The mean radius and contact density of an exciton in Haken's polaron potential, for l = 0

One particle moves in the 3D continuum with H = −½∇² + V, where V = −1/r − exp(−2r)/(6r) − exp(−4r)/(6r). Its lowest state with angular momentum l = 0 is ψ, with energy E₀. Enclose the mean radius ⟨r⟩ and the contact density 2π|ψ(0)|², using trial functions that are exp(−κr) times a polynomial of n terms. Bounds are rounded outwards. Widths are taken from the printed bounds; other table entries, intermediate steps and diagnostics use unrounded values.

The bound τ is rounded up, except where it multiplies another number. The table's energies E and the margin after “within” are rounded up too.

The exponentials are at most 1, so V ≥ −4/(3r), and the second l = 0 level is at least that Coulomb problem's, β = −2/9.

Take the radial trial function φ = g = exp(−5r/4). Averages over the density g²r² are [rᵏ exp(−μr)] = (125/16)(k + 2)!/(5/2 + μ)^(k + 3). Hφ = hg, with h = 1/(4r) − 25/32 − exp(−2r)/(6r) − exp(−4r)/(6r). So E = [h] = 5/16 − 25/32 − 125/1944 − 125/4056 = −741005/1314144 ≈ −0.56387, and [h²] ≈ 0.326287, which before rounding leaves the variance σ² ≈ 0.0083386. By Temple and Eckart, φ's angle to ψ has tan θ ≤ τ = σ/(β − E) = 0.091316/0.34165 ≈ 0.2673.

A small angle alone does not bound an unbounded A. But expanding ⟨ψ|A|φ⟩ about either state shows that their means differ by at most τ(Δ + Δ_ψ), where Δ and Δ_ψ are the standard deviations of A in φ and ψ. For A = r, φ has ⟨A⟩ = 6/5 = 1.2 and ⟨A²⟩ = 48/25, so Δ = 0.6928. The gap limits ψ's spread: Aψ's excited part has the energy ½⟨A′²⟩, so Δ_ψ² ≤ ⟨A′²⟩/(2(β − E)) ≤ 1.210². So ⟨A⟩ ≤ 1.200 + 0.2673×(0.6928 + 1.210) ≈ 1.709. From below, A ≥ 0 is enough (Weinhold): ⟨A⟩ ≥ ⟨ψ|A|φ⟩²/1.200 ≥ (1.200 − 0.2673×0.6928)²/(1.200(1 + τ²)) ≈ 0.8009.

Schwinger's identity gives 2π|ψ(0)|² = ⟨V′⟩, so take A = V′ = 1/r² + (1/(6r²) + 1/(3r)) exp(−2r) + (1/(6r²) + 2/(3r)) exp(−4r), which lies between 0 and 4/(3r²) ≤ 32T/3 by Hardy's inequality. For l = 0, the kinetic energy T obeys T/2 − 4/(3r) ≥ −16/9, so T ≤ 2(H + 16/9). The error δ = φ − ψ cos θ has ‖δ‖² ≤ τ²/(1 + τ²) = 0.0667 and, by Temple, ⟨δ|H − E₀|δ⟩ = E − E₀ ≤ σ²/(β − E) = 0.02441. So ⟨δ|T|δ⟩ ≤ 2(0.0244 + 0.0667×1.214) ≈ 0.211. In φ, ⟨A⟩ = 317575/82134 ≈ 3.867, and since √⟨A⟩ is a norm, cos θ √⟨A⟩ in ψ is within 1.50 of 1.966. That gives [0.2, 12.9] for 2π|ψ(0)|².

Each row takes the round κ with the least τ, in a range set by a numerical estimate of ⟨r⟩, with round coefficients up to n = 2 and Ritz vectors beyond, all evaluated in exact rationals. The times leave out the search:
n | κ | ms | E | σ | τ | ⟨r⟩ in φ | in ψ | ⟨V′⟩ in φ | in ψ
1 | 5/4 | 1 | −0.563868 | 0.0913 | 0.268 | 1.200 | [0.80, 1.71] | 3.867 | [0.2, 12.9]
2 | 5/4 | 1 | −0.565597 | 0.0898 | 0.262 | 1.219 | [0.82, 1.72] | 3.742 | [0.2, 12.4]
3 | 3/2 | 3 | −0.569840 | 0.0163 | 0.0470 | 1.329 | [1.25, 1.43] | 3.321 | [2.40, 4.39]
4 | no smaller τ found | – | – | – | – | – | – | – | –
6 | 8/5 | 9 | −0.569952 | 0.00872 | 0.0251 | 1.338 | [1.297, 1.388] | 3.307 | [2.80, 3.86]
8 | 7/4 | 13 | −0.569953 | 0.00193 | 0.00554 | 1.338 | [1.328, 1.349] | 3.308 | [3.19, 3.43]
12 | 2 | 27 | −0.569953 | 9.89×10⁻⁵ | 0.000285 | 1.3376 | [1.3371, 1.3382] | 3.308 | [3.302, 3.315]

The last intervals are 0.082% and 0.39% of their middles wide. Finite differences (uncertified) give ⟨r⟩ = 1.338 and 2π|ψ(0)|² = 3.308, and the rest of the spectrum from −0.132, so β keeps 79% of the gap. The worked φ's true tan θ is 0.094, against 0.27. For ⟨r⟩, the true Δ_ψ is 0.790, against the last row's bound of 1.20. The worked φ's own value at the origin would give 3.906, and its ⟨V′⟩ is 3.867.